Envelope bounds from Coulomb and oscillator tangents

(a) A particle in two dimensions has H = −∇² + V with V = −8/(r + 2) + √(r² + 4)/2 − 1/√(r² + 4) (ħ²/2m = 1). E(n, ℓ) is the level with n radial nodes and angular momentum ℓ. Enclose E(0, 0), E(1, 5) and E(2, 1).
(b) As in (a), with V = −8/(r + 2) + √(r² + 4) − 1/√(r² + 4).
(c) As in (a), with V = −8/(r + 2) + 8√(r² + 4) − 1/√(r² + 4).

Bounds are rounded outwards (lower ones down, upper ones up). Percentage gaps come from the rounded numbers as printed.

(a) Here V′ = 8/(r + 2)² + r/(2√(r² + 4)) + r/(r² + 4)^(3/2), and
  (r²V′)′ = r²(r² + 6)/(r² + 4)^(3/2) + 32r/(r + 2)³ + 12r²/(r² + 4)^(5/2) ≥ 0
  (V′/r)′ = −r/(2(r² + 4)^(3/2)) − 8(3r + 2)/(r²(r + 2)³) − 3r/(r² + 4)^(5/2) ≤ 0
So V is convex in −1/r and concave in r². It lies above each tangent A − Z/r, with levels A − Z²/(2n + 2ℓ + 1)², and below each tangent B + ω²r², with levels B + ω(4n + 2ℓ + 2).

E(0, 0). The best Coulomb contact solves r³V′ = 1/2, near r = 0.723. At r = 2/3, Z = r²V′ = 1/2 + 29√10/900 and A = V + rV′ = 139√10/600 − 9/4, so E ≥ 139√10/600 − 9/4 − (1/2 + 29√10/900)² > −1.88. For the oscillator r³V′ = 2 near 1.21. At r = 4/3, ω² = V′/(2r) = 27/100 + 105√13/2704 and B = V − rV′/2 = 151√13/1014 − 72/25, so E ≤ 151√13/1014 − 72/25 + 2√(27/100 + 105√13/2704) < −1.06.

E(1, 5). The best Coulomb contact solves r³V′ = 169/2, near r = 5.05. At r = 5, Z = r²V′ = 200/49 + 3875√29/1682 and A = V + rV′ = 779√29/841 − 16/49, so E ≥ 779√29/841 − 16/49 − (200/637 + 3875√29/21866)² > 3.05. For the oscillator r³V′ = 128 near 5.89. At r = 6, ω² = V′/(2r) = 1/96 + 21√10/1600 and B = V − rV′/2 = 191√10/400 − 11/8, so E ≤ 191√10/400 − 11/8 + 16√(1/96 + 21√10/1600) < 3.79.

E(2, 1). The best Coulomb contact solves r³V′ = 49/2, near r = 3.15. At r = 3, Z = r²V′ = 72/25 + 405√13/338 and A = V + rV′ = 139√13/169 − 16/25, so E ≥ 139√13/169 − 16/25 − (72/175 + 405√13/2366)² > 1.26. For the oscillator r³V′ = 72 near 4.75. At r = 5, ω² = V′/(2r) = 4/245 + 31√29/3364 and B = V − rV′/2 = 791√29/3364 − 76/49, so E ≤ 791√29/3364 − 76/49 + 12√(4/245 + 31√29/3364) < 2.80.

The bounds, and their gap as a share of the state's kinetic energy, are
level | lower | upper | numerical (uncertified) | kinetic energy (uncertified) | gap
E(0, 0) | −1.88 | −1.06 | −1.299 | 0.617 | 133%
E(1, 5) | 3.05 | 3.79 | 3.539 | 1.80 | 41%
E(2, 1) | 1.26 | 2.80 | 2.363 | 1.50 | 103%

(b) Here V′ = 8/(r + 2)² + r/√(r² + 4) + r/(r² + 4)^(3/2), and
  (r²V′)′ = 2r²(r² + 6)/(r² + 4)^(3/2) + 32r/(r + 2)³ + 12r²/(r² + 4)^(5/2) ≥ 0
  (V′/r)′ = −r/(r² + 4)^(3/2) − 8(3r + 2)/(r²(r + 2)³) − 3r/(r² + 4)^(5/2) ≤ 0
So V is convex in −1/r and concave in r².

E(0, 0). The best Coulomb contact solves r³V′ = 1/2, near r = 0.693. At r = 2/3, Z = r²V′ = 1/2 + 49√10/900 and A = V + rV′ = 359√10/600 − 9/4, so E ≥ 359√10/600 − 9/4 − (1/2 + 49√10/900)² > −0.81. For the oscillator r³V′ = 2 near 1.13. At r = 1, ω² = V′/(2r) = 4/9 + 3√5/25 and B = V − rV′/2 = 17√5/25 − 28/9, so E ≤ 17√5/25 − 28/9 + 2√(4/9 + 3√5/25) < 0.10.

E(1, 5). The best Coulomb contact solves r³V′ = 169/2, near r = 4.18. At r = 4, Z = r²V′ = 32/9 + 168√5/25 and A = V + rV′ = 179√5/50 − 4/9, so E ≥ 179√5/50 − 4/9 − (32/117 + 168√5/325)² > 5.51. For the oscillator r³V′ = 128 near 4.84. At r = 5, ω² = V′/(2r) = 4/245 + 15√29/841 and B = V − rV′/2 = 437√29/841 − 76/49, so E ≤ 437√29/841 − 76/49 + 16√(4/245 + 15√29/841) < 6.62.

E(2, 1). The best Coulomb contact solves r³V′ = 49/2, near r = 2.71. At r = 5/2, Z = r²V′ = 200/81 + 5625√41/6724 and A = V + rV′ = 1321√41/1681 − 64/81, so E ≥ 1321√41/1681 − 64/81 − (200/567 + 5625√41/47068)² > 2.99. For the oscillator r³V′ = 72 near 3.96. At r = 4, ω² = V′/(2r) = 1/36 + 21√5/400 and B = V − rV′/2 = 53√5/50 − 16/9, so E ≤ 53√5/50 − 16/9 + 12√(1/36 + 21√5/400) < 5.17.

The bounds, and their gap as a share of the state's kinetic energy, are
level | lower | upper | numerical (uncertified) | kinetic energy (uncertified) | gap
E(0, 0) | −0.81 | 0.10 | −0.135 | 0.722 | 126%
E(1, 5) | 5.51 | 6.62 | 6.306 | 2.65 | 42%
E(2, 1) | 2.99 | 5.17 | 4.671 | 2.16 | 101%

(c) Here V′ = 8/(r + 2)² + 8r/√(r² + 4) + r/(r² + 4)^(3/2), and
  (r²V′)′ = 16r²(r² + 6)/(r² + 4)^(3/2) + 32r/(r + 2)³ + 12r²/(r² + 4)^(5/2) ≥ 0
  (V′/r)′ = −8r/(r² + 4)^(3/2) − 8(3r + 2)/(r²(r + 2)³) − 3r/(r² + 4)^(5/2) ≤ 0
So V is convex in −1/r and concave in r².

E(0, 0). The best Coulomb contact solves r³V′ = 1/2, near r = 0.530. At r = 1/2, Z = r²V′ = 8/25 + 35√17/289 and A = V + rV′ = 1192√17/289 − 64/25, so E ≥ 1192√17/289 − 64/25 − (8/25 + 35√17/289)² > 13.77. For the oscillator r³V′ = 2 near 0.791. At r = 3/4, ω² = V′/(2r) = 256/363 + 1200√73/5329 and B = V − rV′/2 = 9691√73/5329 − 400/121, so E ≤ 9691√73/5329 − 400/121 + 2√(256/363 + 1200√73/5329) < 15.48.

E(1, 5). The best Coulomb contact solves r³V′ = 169/2, near r = 2.34. At r = 7/3, Z = r²V′ = 392/169 + 236327√85/65025 and A = V + rV′ = 90796√85/21675 − 144/169, so E ≥ 90796√85/21675 − 144/169 − (392/2197 + 18179√85/65025)² > 30.17. For the oscillator r³V′ = 128 near 2.66. At r = 5/2, ω² = V′/(2r) = 32/405 + 332√41/1681 and B = V − rV′/2 = 4567√41/1681 − 184/81, so E ≤ 4567√41/1681 − 184/81 + 16√(32/405 + 332√41/1681) < 33.68.

E(2, 1). The best Coulomb contact solves r³V′ = 49/2, near r = 1.62. At r = 3/2, Z = r²V′ = 76473/6125 and A = V + rV′ = 157032/6125, so E ≥ 157032/6125 − (76473/42875)² > 22.45. For the oscillator r³V′ = 72 near 2.23. At r = 7/3, ω² = V′/(2r) = 108/1183 + 2067√85/14450 and B = V − rV′/2 = 80309√85/43350 − 396/169, so E ≤ 80309√85/43350 − 396/169 + 12√(108/1183 + 2067√85/14450) < 28.99.

The bounds, and their gap as a share of the state's kinetic energy, are
level | lower | upper | numerical (uncertified) | kinetic energy (uncertified) | gap
E(0, 0) | 13.77 | 15.48 | 15.280 | 1.53 | 112%
E(1, 5) | 30.17 | 33.68 | 33.074 | 8.76 | 40%
E(2, 1) | 22.45 | 28.99 | 28.239 | 6.84 | 96%